Do 4pσ and 4fσ cross in NaH¹¹⁺?

An electron in ℝ³ has H = −½Δ − 11/r_A − 1/r_B in atomic units, with A and B fixed R apart. In ξ = (r_A+r_B)/R and η = (r_B−r_A)/R, the level 4pσ has axial angular momentum m = 0, 2 nodes in ξ and one node in η, and 4fσ has m = 0, no node in ξ and 3 nodes in η (the names are those of the united atom). Are their energies E(R) ever equal?

Bounds are rounded outwards (lower ones down, upper ones up). The column "apart by at least" and the percentage come from the printed bounds.

4pσ starts from charge 12's 4p as −9/2 − (33/10)R². 3sσ and 4pσ never cross, so at large R they end at −121/18 (n = 3 on A) and −121/32 (n = 4 on A), 4pσ with parabolic numbers n₁ = 2, n₂ = 1. There it is about −121/32 − 1/R + 6/(11R²).
4fσ starts from charge 12's 4f as −9/2 − (11/70)R². 1sσ, 2pσ, 3dσ and 4fσ never cross, so at large R they end at −121/2 (n = 1 on A), −121/8 (n = 2 on A), −121/18 (n = 3 on A) and −121/32 (n = 4 on A), 4fσ with parabolic numbers n₁ = 0, n₂ = 3. There it is about −121/32 − 1/R − 18/(11R²).
These series put 4pσ lower at small R and 4fσ lower at large R.

With E = −2p²/R², 2r_Ar_B(H−E) is the sum of X = −∂(ξ²−1)∂ + p²(ξ²−1) − 12Rξ on ξ > 1 and Y = −∂(1−η²)∂ + p²(1−η²) − 10Rη on |η| < 1. 4pσ pairs X's third eigenvalue α with Y's second β, and 4fσ the lowest with the fourth. As α + β grows with p and vanishes at the level, a level is above a trial energy exactly when its α + β > 0 there. On Laguerre and Legendre series, X and Y are diagonal plus a sum of squares. Dropping the squares beyond a cut gives exact floors under α and β, and zeroing the coefficients beyond it gives ceilings.
At R = 0.3 and p = 0.452, 4pσ has α ≤ −2.62 and β ≤ 2.60, so α + β ≤ −0.02; 4fσ has α ≥ −12.13 and β ≥ 12.19, so α + β ≥ 0.06. So 4pσ < −2(0.452/0.3)² < 4fσ.
At R = 0.5 and p = 0.75, 4pσ has α ≥ −2.98 and β ≥ 3.01, so α + β ≥ 0.03; 4fσ has α ≤ −12.68 and β ≤ 12.56, so α + β ≤ −0.12. So 4fσ < −2(0.75/0.5)² < 4pσ.
Hence they cross between 0.3 and 0.5. At 0.5, cuts at N Laguerre and L Legendre terms give:
N | L | 4fσ | 4pσ | apart by at least | time
4 | 5 | [−4.69, −4.52] | [−4.84, −4.48] | overlap | 5 ms
5 | 7 | [−4.5432, −4.5430] | [−4.4820, −4.4819] | 0.061 | 5 ms

Bisecting [0.3, 0.5], with cuts that enclose each level to 1/30 of their difference before rounding:
R | 4pσ | 4fσ | lower | N, L (each the larger of the two levels')
0.4 | [−4.52716, −4.52713] | [−4.52660, −4.52659] | 4pσ | 6, 8
0.45 | [−4.505, −4.504] | [−4.535, −4.534] | 4fσ | 5, 7
0.42 | [−4.519, −4.518] | [−4.530, −4.529] | 4fσ | 6, 7
0.41 | [−4.5229, −4.5227] | [−4.5281, −4.5280] | 4fσ | 6, 7
0.405 | [−4.5250, −4.5249] | [−4.5274, −4.5273] | 4fσ | 6, 7
0.402 | [−4.52629, −4.52626] | [−4.52688, −4.52687] | 4fσ | 6, 8
0.401 | [−4.526703, −4.526701] | [−4.526736, −4.526735] | 4fσ | 6, 8
A crossing lies in [0.4, 0.401], a range of 0.25%. The product RE falls as R grows, by the virial theorem, so the energy there is between 0.401×(−4.5268)/0.4 ≥ −4.539 and 0.4×(−4.5271)/0.401 ≤ −4.515, using long cuts for 4pσ's floor at 0.401 and its ceiling at 0.4.

There, uncertified, 4pσ has kinetic energy 4.35, ⟨ξ⟩ = 3.34 and ⟨η⟩ = −0.10 in its eigenfunctions of X and Y, and 4fσ has 4.58, 5.76 and −0.09, so the slopes differ by 0.23/0.400 ≈ 0.58. Both have m = 0, yet the non-crossing rule fails, because α is a further conserved quantity: about −2.83 for 4pσ and −12.4 for 4fσ.

Since RE falls, on a stretch [x, y] the difference 4pσ − 4fσ is at least (y × 4pσ's floor at y − x × 4fσ's ceiling at x)/y:
on [0.937, 1], (0.937×4.69 − 1×4.31)/1 ≥ 0.0845;
on [0.884, 0.937], (0.884×4.66 − 0.937×4.33)/0.937 ≥ 0.0664;
on [0.839, 0.884], (0.839×4.64 − 0.884×4.34)/0.884 ≥ 0.0638;
on [0.8, 0.839], (0.8×4.62 − 0.839×4.36)/0.839 ≥ 0.0452;
on [0.766, 0.8], (0.766×4.61 − 0.8×4.37)/0.8 ≥ 0.0440;
on [0.736, 0.766], (0.736×4.6 − 0.766×4.38)/0.766 ≥ 0.0398;
on [0.71, 0.736], (0.71×4.59 − 0.736×4.39)/0.736 ≥ 0.0378;
on [0.5, 0.5047], (0.5×4.543 − 0.5047×4.48)/0.5047 ≥ 0.0206.
With 17 more such stretches, not shown, that excludes a crossing from 0.5 to 1.